Band bottom of a hexagonal array of antidots with space group P31m

A particle in the infinite continuum has H = −∇²/(4π²) + V. The cell is spanned by two unit vectors 120° apart and a perpendicular one of length 1.6. With centres in fractional coordinates, V = 2 in balls of radius 0.24 centred at (0, 1/3, 0.7), (1/3, 0, 0.7) and (2/3, 2/3, 0.7); V = 1 in balls of radius 0.18 centred at (1/3, 2/3, 0) and (2/3, 1/3, 0); and V = 0 elsewhere. Bound its least energy E₀.

Bounds are rounded outwards (lower ones down, upper ones up), and each term in a sum's upper bound is rounded up. Percentage widths come from the printed numbers.

The balls fill f = 3×(4π/3)×0.24³/(1.6×√3/2) ≈ 0.1253698 and 2×(4π/3)×0.18³/(1.6×√3/2) ≈ 0.0352603 of the cell. So ⟨V⟩ ≈ 0.2859999, its variance is σ² ≈ 0.4549, and 0 ≤ E₀ ≤ 0.286. Wave vectors are listed in the reciprocal basis, so exp(2πi G·r) is periodic for integers G = (h, j, l), and |G|² = (4/3)[h² + hj + j² + (75/256)l²]. The ground state is periodic, and every wave but the constant has kinetic energy t = |G|² ≥ 0.390625. Temple's bound is ⟨V⟩ − σ²/(0.390625 − ⟨V⟩) ≥ −4.07, no better than min V. Capping all those t at 0.390625 lowers H to 0.390625 + V minus 0.390625 times the projector on the constant. So E is a lower bound if 0.390625 + V − E is positive, with harmonic mean at least 0.390625. At E = 0.052 that mean is 1/(0.1253698/2.338625 + 0.0352603/1.338625 + 0.8393699/0.338625) ≈ 0.3908.

The Fourier coefficients are V(G) = Σ V f F S, where F = 3(sin x − x cos x)/x³ at x = 2π|G| × radius, and S is the mean of exp(−2πi G·r) over the centres. Let w sum |V(G)|² over a set of equivalent G, so that by Parseval the w total σ². Off the constant, H ≥ t, so by the Schur complement any E below 0.390625 with Σ w/(t − E) ≤ ⟨V⟩ − E is a lower bound. Try E = −0.041, with F and w calculated from unrounded values:

G | count | t | x | F | S | w | w/(t + 0.041) ≤
(0, 0, 1) | 2 | 25/64 | 0.94, 0.71 | 0.914, 0.951 | −0.309 + 0.951i, 1 | 0.09778 | 0.2266
(1, 0, 0) | 6 | 4/3 | 1.74, 1.31 | 0.728, 0.840 | 0, −0.5 | 0.00131 | 0.0010
(0, 0, 2) | 2 | 1.5625 | 1.88, 1.41 | 0.687, 0.814 | −0.809 − 0.588i, 1 | 0.04499 | 0.0281
(1, 0, 1) | 12 | 331/192 | 1.98, 1.48 | 0.659, 0.796 | 0, −0.5 | 0.00236 | 0.0014
(1, 0, 2) | 12 | 139/48 | 2.57, 1.92 | 0.479, 0.675 | 0, −0.5 | 0.00170 | 0.0006
(0, 0, 3) | 2 | 225/64 | 2.83, 2.12 | 0.398, 0.617 | 0.809 − 0.588i, 1 | 0.02788 | 0.0079
(1, 1, 0) | 6 | 4 | 3.02, 2.26 | 0.341, 0.573 | −0.5 − 0.866i, 1 | 0.03593 | 0.0089
(2, −1, 1) | 6 | 281/64 | 3.16, 2.37 | 0.299, 0.540 | −0.669 − 0.743i, 1 | 0.02438 | 0.0056
(1, 1, 1) | 6 | 281/64 | 3.16, 2.37 | 0.299, 0.540 | 0.978 − 0.208i, 1 | 0.05257 | 0.0119

The remaining 0.166, or 36% of σ², has t ≥ 931/192 and adds at most 0.0340. The total, 0.3260, is under ⟨V⟩ − E ≥ 0.3269, so E₀ ≥ −0.041, which is worse than 0.052, and even than min V.

Now keep all waves below t = Λ, and write [g] for a function's matrix in them. Schur's bound subtracts ([V²] − [V]²)/(Λ − E) from [V]. Capping the kinetic energy at Λ replaces [V] by [1/(Λ + V − E)]⁻¹ − Λ + E, since a positive g is at least [1/g]⁻¹. Either way, E is a lower bound if t plus that matrix has no eigenvalue below E.

waves | Λ | Ritz (upper) | Schur | capped | width/(⟨V⟩ − E₀) | time
1 | 0.391 | 0.29 | −0.34 | 0.05 | 150% | 7 ms
23 | 2.90 | 0.135 | 0.105 | 0.114 | 13% | 11 ms
43 | 4.39 | 0.132 | 0.117 | 0.120 | 7.5% | 15 ms
135 | 8.85 | 0.1265 | 0.1228 | 0.1233 | 2.0% | 89 ms
391 | 52/3 | 0.1258 | 0.1245 | 0.1245 | 0.81% | 1.2 s
989 | 31.1 | 0.12553 | 0.12500 | 0.12502 | 0.32% | 11 s

So 0.12502 ≤ E₀ ≤ 0.12553. The table's percentages take ⟨V⟩ − E₀ as 0.1604699. From 135 waves on, the width falls about as Λ^−1.5. The Ritz state has kinetic energy 0.071, and 1.6% and 2.3% of its weight in the two sets of balls, which fill 13% and 3.5%.

Second-order perturbation theory has Σw/t ≈ 0.2503 + 0.0010 + 0.0288 + 0.0014 + 0.0006 + 0.0079 + 0.0090 + 0.0056 + 0.0120, plus at most 0.0343. Its energy, in [−0.065, −0.030], is provably too low.

At other strengths:

V scaled by | ⟨V⟩ | capped, one wave | E₀ from 391 waves
−1 | −0.286 | −1.669 | [−0.725, −0.712]
0.25 | 0.071 | 0.034 | [0.0546, 0.0548]
1 | 0.286 | 0.052 | [0.1245, 0.1258]
4 | 1.144 | 0.059 | [0.1907, 0.1954]